Lower bounds from spin-reflection positivity for a C₁₁H₁₁ radical with one octagon in the Pariser–Parr–Pople model

The molecule is C₁₁H₁₁, with the SMILES [CH2]C=CC1=CC=CC=CC=C1. Its 11 carbons, numbered in that order, have one π orbital each, and the 11 bonds are 1–2–…–11 and 4–11. The Hamiltonian is H = −t Σ hᵢⱼ + U Σ nᵢ↑nᵢ↓ + Σ Vᵢⱼ(nᵢ − 1)(nⱼ − 1), where hᵢⱼ = Σσ (c†ᵢσ cⱼσ + h.c.) hops along a bond. Here t = 2.4 eV and U = 11.26 eV. The geometry is idealized as flat, with bonds of 1.4 Å, regular rings, radial bonds from the rings and 120° angles in the chains; 1–2–3–4 and 2–3–4–11 are trans. The last sum has each pair of atoms once. At r Å apart, Vᵢⱼ is Ohno's form U/√(1 + (Ur/14.4)²) rounded to 0.01 eV, which at the shortest distances gives 7.59 eV at 1.40 Å, 5.42 eV at 2.33 Å and 5.25 eV at 2.425 Å.

E(M) is the lowest energy of this finite lattice model with 11 π electrons and Sᶻ = M, that is, with total spin at least M. We certify these energies and the spin gap.

Bounds are rounded outwards (lower ones down, upper ones up), unless marked ≈. Differences and percentages come from the printed numbers.

Atoms 1, 3, 5, 7, 9 and 11 form one sublattice, against five in the other, and we start from half the difference, M = 1/2. Exchange particles and holes for the down spins, with a sign on one sublattice. A state becomes a 462×462 matrix W, indexed by the occupations a of six up electrons and b of six down holes. H acts as L(W) = TW + WT + D∘W, where T is the spinless hopping, ∘ multiplies entries, and D(a, b) = ½Σᵢⱼ Vᵢⱼ(aᵢ − bᵢ)(aⱼ − bⱼ) with Vᵢᵢ = 11.26 eV. Moving one electron from atom 1 to 2 costs D = 11.26 − 7.59 = 3.67 eV. The matrix V has no eigenvalue below 1.75 eV, so the cross term −a·Vb is minus a Gram matrix.

Replacing a Hermitian W by |W| can't raise that term and changes no other, so some lowest state has W₀ ⪰ 0 (Lieb). If W ≻ 0 and L(W) ⪰ eW, then E(1/2) tr(W₀W) = tr(W₀L(W)) ≥ e tr(W₀W). This matrix form of Barta's bound needs only 462×462 factorizations for 213,444 amplitudes. The Hückel levels are ±5.112, ±4.051, ±3.394, ±2.950, ±0.768 and 0 eV. W = 1 has L(W) = 2T, so the lowest six give e ≈ 2×(−16.275) = −32.550 eV. The best determinant found gives −21.65949 eV and a converged Lanczos vector −23.02482 eV. Errors below are measured from the latter, as shares of the correlation energy between the two, 1.36533 eV.

The matrix exp(−βT) is a projected spin-density-wave state, and multiplying its entries by exp(−gD), a Jastrow factor, keeps it positive (β and g are in 1/eV). With tr W² = 1 and δ = 10⁻⁷ added to the diagonal, the largest e and the Rayleigh quotient bracket E(1/2) (a dash is below −100):

β | g = 0 | g = 0.02 | g = 0.05 | g = 0.07 | g = 0.1
0.3 | [−31.0, −21.1] | [−25.4, −20.8] | [−25.0, −20.2] | [−25.2, −19.7] | [−25.8, −18.8]
0.5 | [–, −21.9] | [−69, −22.28] | [−27.4, −22.41] | [−24.1, −22.30] | [−24.5, −21.8]
0.7 | [–, −21.6] | [–, −22.18] | [−41, −22.65] | [−26.5, −22.75] | [−24.4, −22.62]
1.5 | [–, −20.9] | [–, −21.6] | [−70, −22.42] | [−51, −22.70] | [−38, −22.83]
3 | [–, −20.7] | [–, −21.4] | [–, −22.25] | [–, −22.56] | [–, −22.74]
10 | [–, −20.6] | [–, −21.4] | [–, −22.20] | [–, −22.51] | [–, −22.69]

The best lower bound here, at β = 0.5 and g = 0.07, errs by 79%, and the best upper bound, at β = 1.5 and g = 0.1, by 14%. The latter state's own lower bound is worse than that of W = 1. Lanczos vectors grown from W = 1 needn't be positive, so δ is tuned for their lower bounds.

steps | least eigenvalue of W | δ | E(1/2) ≥ | error | E(1/2) ≤ | error
4 | −0.04 | 0.1 | −27.32 | 315% | −18.924 | 300%
8 | −0.01 | 0.1 | −24.51 | 109% | −22.662 | 27%
12 | −0.003 | 0.1 | −25.48 | 180% | −22.925 | 7.3%
16 | −0.002 | 0.03 | −25.44 | 177% | −23.002 | 1.7%
24 | −2×10⁻⁴ | 0.001 | −23.26 | 17% | −23.02455 | 0.020%
32 | −4×10⁻⁵ | 3×10⁻⁴ | −23.23 | 15% | −23.02481 | 0.00073%

After 110 Lanczos steps, W's eigenvalues begin 0.881, 0.272, 0.208, 0.160 and 0.120. With δ = 10⁻⁹ it proves −23.02483 ≤ E(1/2) ≤ −23.02482 eV, in 3.8 s. Other sectors go the same way.

M | size of W | free electrons | E(M) ≥ | E(M) ≤ | E(M) − E(M − 1)
1/2 | 462 | −32.550 | −23.0249 | −23.0248 | –
3/2 | 330 | −31.014 | −21.8509 | −21.8508 | [1.1739, 1.1741]
5/2 | 165 | −25.114 | −17.4520 | −17.4519 | [4.3988, 4.3990]
7/2 | 55 | −18.326 | −12.4950 | −12.4949 | [4.9569, 4.9571]
9/2 | 11 | −10.224 | −6.7948 | −6.7947 | [5.7001, 5.7003]
11/2 | 1 | 0.000 | 0.0000 | 0.0000 | [6.7947, 6.7948]

So the ground state is a doublet, and the lowest state of higher spin is 1.1739 to 1.1741 eV above it, against 1.536 eV for free electrons.